Vibrational levels v = 0 to 6 of ²⁷Al²⁹Si⁺

The ³Σ⁻ state of ²⁷Al²⁹Si⁺, not rotating and with electron spin ignored, is modelled in cm⁻¹ on the whole line by

H = −3.909 d²/dx² + V, V = 7190y² + 300y³ − 900y⁴ − 600y⁵ + 400y⁶, y = 1 − e⁻ˣ < 1.

Here x = 1.8(r − 2.419) for a bond length r in Å, and the reduced mass 13.972 u gives the kinetic coefficient K = 3.909. V was fitted to CCSD(T)/def2-TZVPP energies from 2.16 to 3.02 Å (rms error 2 cm⁻¹ about its unrounded minimum) and made to keep a single well outside that range; the rounded numbers define H.

Enclose the eigenvalues E₀ < … < E₆. Could a single Morse curve have these 7 levels? All claims are about this model, not about experiment.

Bounds, including derived ones and any figure marked "at least", are rounded outwards (lower ones down, upper ones up). Unless stated otherwise, widths and differences come from the printed numbers.

A lower bound on E₆ from a trial function needs one on E₇ first. The Morse curve M = 6390y² lies under V, since V − M ≈ 800y² + 300y³ − 900y⁴ − 600y⁵ + 400y⁶ is never negative for y ≤ 1 (Sturm's theorem). Its levels, 316.0918(v + ½) − 3.909(v + ½)², are lower bounds by the min–max principle: E₀ ≥ 157.0, E₁ ≥ 465.3, E₂ ≥ 765.7, E₃ ≥ 1058.4, E₄ ≥ 1343.2, E₅ ≥ 1620.2, E₆ ≥ 1889.4 and E₇ ≥ 2150.8.

As trial functions take φ_v = exp(−(41.89 − v)x − 42.3e⁻ˣ) L_v^(83.78 − 2v)(84.6e⁻ˣ), with L a Laguerre polynomial. They are the eigenfunctions of a Morse curve close to 6994.3(y + 0.00213)², and their mean energies ε and variances σ² are rational. Kato's inequalities, ε − σ²/(β − ε) ≤ E_v ≤ ε + σ²/(ε − α) for E_(v−1) ≤ α < ε < β ≤ E_(v+1), pass each level's best bound so far to its neighbour. Going down, the first step is 1992.6724 − 53.629/(2150.8 − 1992.6724) for E₆. Going up from E₀ ≤ 166.376, the first step is 492.8671 + 16.16/326.4911 for E₁.

v | ε | σ² | lower | upper
0 | 166.3759 | 10.22 | 166.344 | 166.376
1 | 492.8671 | 16.16 | 492.816 | 492.917
2 | 810.5279 | 20.49 | 810.461 | 810.593
3 | 1119.3464 | 23.31 | 1119.268 | 1119.422
4 | 1419.3139 | 25.85 | 1419.225 | 1419.401
5 | 1710.4238 | 32.833 | 1710.307 | 1710.537
6 | 1992.6724 | 53.629 | 1992.333 | 1992.863

Lehmann's method uses all functions at once: if (H − λ)(H − 2150.8) is negative on a j-dimensional space, at least j levels lie between λ and 2150.8, and as at most 7 lie below that, E_(7−j) > λ. Take exp(−(35.89 + k)x − 42.3e⁻ˣ) for k = 0, …, N − 1, which span φ₀ to φ₆ at N = 7. With Ritz values from above, the widths for some of the levels, in parts per million of the fundamental (326.5 cm⁻¹), are as follows. The first row is the table above, and the others are taken before rounding. Only the first row's time includes optimizing the exponents.

functions | E₀ | E₁ | E₃ | E₄ | E₅ | E₆ | time
one each | 98 | 310 | 470 | 540 | 700 | 1600 | 800 ms
N = 7 | 0.013 | 0.64 | 28 | 69 | 190 | 960 | 7 ms
N = 11 | <0.001 | <0.001 | 0.0011 | 0.061 | 1.6 | 250 | 10 ms
N = 15 | <0.001 | <0.001 | <0.001 | <0.001 | <0.001 | 0.33 | 20 ms

Combining the same 7 functions divides the width by 7500 for E₀, and by 1.7 for E₆. For v = 3, ε is provably below E_v (by 0.00088), so the mean alone would have been a false upper bound. The best of these enclosures for ²⁷Al²⁹Si⁺, rounded outwards, are:

v | E_v | E_v − 2E_(v−1) + E_(v−2)
0 | [166.35563, 166.35564] | –
1 | [492.85686, 492.85687] | –
2 | [810.52435, 810.52436] | [−8.83376, −8.83372]
3 | [1119.34728, 1119.34729] | [−8.84458, −8.84454]
4 | [1419.31293, 1419.31294] | [−8.85730, −8.85726]
5 | [1710.40743, 1710.40744] | [−8.87117, −8.87113]
6 | [1992.61643, 1992.61655] | [−8.88552, −8.88537]

A Morse spectrum has equal second differences, so these levels are not one. Extrapolating it from the lowest three gives 15E₂ − 24E₁ + 10E₀ for v = 6. That lies in [1992.85667, 1992.85716], and is too high by at least 0.24 cm⁻¹.

Gaps and ratios use the printed bounds unless stated. Intermediate decimals and uncertified values are each rounded from full precision.